Lowest level of a polyomino of 18 squares with repulsive walls

· · · · · A · ·
· · · B · C D ·
· · E F G H I J
K L M N O P · ·
· · Q · R · · ·

In the union of these 18 unit squares, a particle has the energy ∫|∇ψ|² + ∮αψ², so that ∂ψ/∂n + αψ = 0 on the boundary. Here α = 5 on every wall. Bound the lowest eigenvalue λ, in the continuum. How does λ respond to a change of one wall?

Bounds are rounded outwards (lower ones down, upper ones up). Gaps come from the printed bounds.

A constant ψ gives λ ≤ (5×30)/18 = 25/3. Along a straight run of squares, the energy per unit probability is at least the lowest level of an interval with the same length and end coefficients.

direction | runs | length | α at the ends | level ≥
along x | A, B, Q, R | 1 | 5, 5 | 5.218
along x | CD | 2 | 5, 5 | 1.726
along x | EFGHIJ, KLMNOP | 6 | 5, 5 | 0.241
along y | ACHP | 4 | 5, 5 | 0.510
along y | BFN, EMQ, GOR | 3 | 5, 5 | 0.856
along y | DI | 2 | 5, 5 | 1.726
along y | J, K, L | 1 | 5, 5 | 5.218

No square's two runs are cheaper than H's, so slicing gives λ ≥ 0.751.

From above, try a piecewise bilinear ψ with these corner values:

 ·  ·  ·  ·  ·  0  0  ·  ·
 ·  ·  ·  0  0  0  2  0  ·
 ·  ·  0  4  5  5  9  2  0
 0  0  3 14 19 17  4  1  0
 0  0  2  3  5  5  0  ·  ·
 ·  ·  0  0  0  0  ·  ·  ·

Summed over A to R, ∫|∇ψ|² = (16 + 124 + 274 + 268 + 640 + 934 + 1024 + 484 + 220 + 16 + 0 + 40 + 532 + 1020 + 1024 + 934 + 40 + 150)/6 = 1290 and ∫ψ² = (16 + 244 + 712 + 508 + 1300 + 4432 + 5272 + 2926 + 682 + 28 + 0 + 76 + 1330 + 4290 + 5272 + 1972 + 76 + 300)/36 = 2453/3. The integral of ψ² is 370/3 where α = 5. So λ ≤ 520/223 ≤ 2.332.

Hersch's method gives each shared edge its own number p, and adds p∫ψ² over that edge to the energy on one side and −p∫ψ² on the other, which changes nothing in total. Each square then separates into intervals with these Robin coefficients at their ends (α at walls), and λ is at least the lowest square's level. The table gives each interval's two coefficients and its ground state, with rounded constants and coordinates measured within the square, and adds up the exact levels, each rounded down.

square | x ends: ground state | y ends: ground state | level ≥
A | (5, 5): sin(2.28x + 0.43) | (−1.89, 5): sinh(1.85(1−y) + 0.39) | 5.218 − 3.413 = 1.805
B | (5, 5): sin(2.28x + 0.43) | (−1.89, 5): sinh(1.85(1−y) + 0.39) | 5.218 − 3.413 = 1.805
C | (5, 0.49): sin(1.57x + 0.30) | (−0.96, 1.89): sinh(0.826(1−y) + 0.47) | 2.462 − 0.683 = 1.779
D | (−0.49, 5): sin(0.892(1−x) + 0.18) | (−0.4, 5): sin(0.992(1−y) + 0.20) | 0.795 + 0.983 = 1.778
E | (5, −0.74): sin(0.479x + 0.095) | (−0.1, 5): sin(1.25(1−y) + 0.24) | 0.229 + 1.553 = 1.782
F | (0.74, 0.09): cos(0.834x − 0.73) | (−0.03, 1.89): sin(1.04(1−y) + 0.50) | 0.694 + 1.079 = 1.773
G | (−0.09, 0.03): cosh(0.253(1−x) + 0.12) | (0.07, 5): sin(1.36(1−y) + 0.27) | −0.064 + 1.842 = 1.778
H | (−0.03, 0.91): cos(0.808x + 0.037) | (0.35, 0.96): cos(1.06y − 0.32) | 0.652 + 1.117 = 1.769
I | (−0.91, 1.89): sinh(0.750(1−x) + 0.42) | (5, 0.4): sin(1.53y + 0.30) | −0.563 + 2.339 = 1.776
J | (−1.89, 5): sinh(1.85(1−x) + 0.39) | (5, 5): sin(2.28y + 0.43) | −3.413 + 5.218 = 1.805
K | (5, −1.89): sinh(1.85x + 0.39) | (5, 5): sin(2.28y + 0.43) | −3.413 + 5.218 = 1.805
L | (1.89, −1.85): sinh(1.85x + 2.3) | (5, 5): sin(2.28y + 0.43) | −3.419 + 5.218 = 1.799
M | (1.85, −0.38): sin(0.713x + 0.37) | (1.89, 0.1): sin(1.12y + 0.54) | 0.508 + 1.261 = 1.769
N | (0.38, −0.28): sinh(0.0787x + 0.21) | (5, 0.03): sin(1.33y + 0.26) | −0.007 + 1.776 = 1.769
O | (0.28, 0.54): cos(0.868x − 0.31) | (1.89, −0.07): sin(1.01y + 0.49) | 0.753 + 1.021 = 1.774
P | (−0.54, 5): sin(0.829(1−x) + 0.16) | (5, −0.35): sin(1.04y + 0.21) | 0.687 + 1.084 = 1.771
Q | (5, 5): sin(2.28x + 0.43) | (5, −1.89): sinh(1.85y + 0.39) | 5.218 − 3.413 = 1.805
R | (5, 5): sin(2.28x + 0.43) | (5, −1.89): sinh(1.85y + 0.39) | 5.218 − 3.413 = 1.805

Hence λ ≥ 1.769, set by H, M and N. Subdividing tightens this. Each row below uses the optimal p on its grid for the lower bound, and Rayleigh–Ritz with piecewise biquadratic functions for the upper one. Graded parts grow as 1:3:5:… from both ends.

parts per side | numbers p | functions | lower | upper | gap/upper | time
1 | 21 | 103 | 1.775 | 1.872 | 5.2% | 7 ms
2 equal | 114 | 349 | 1.816 | 1.860 | 2.4% | 20 ms
4 graded | 516 | 1273 | 1.844 | 1.857 | 0.70% | 40 ms
8 graded | 2184 | 4849 | 1.8529 | 1.8561 | 0.17% | 0.2 s
16 graded | 8976 | 18913 | 1.85522 | 1.85603 | 0.044% | 0.9 s

With a single wall changed, the same two methods give these enclosures of λ, for seven of the 26 walls.

wall | α | lower | upper
top of D | 5 → 0 | 1.826 | 1.829
right of J | 5 → 0 | 1.854 | 1.856
bottom of IJ | 5 → 0 | 1.681 | 1.685
bottom of KL | 5 → 0 | 1.828 | 1.830
left of E | 5 → 0 | 1.772 | 1.775
bottom of Q | 5 → 0 | 1.852 | 1.854
right of Q | 5 → 0 | 1.825 | 1.827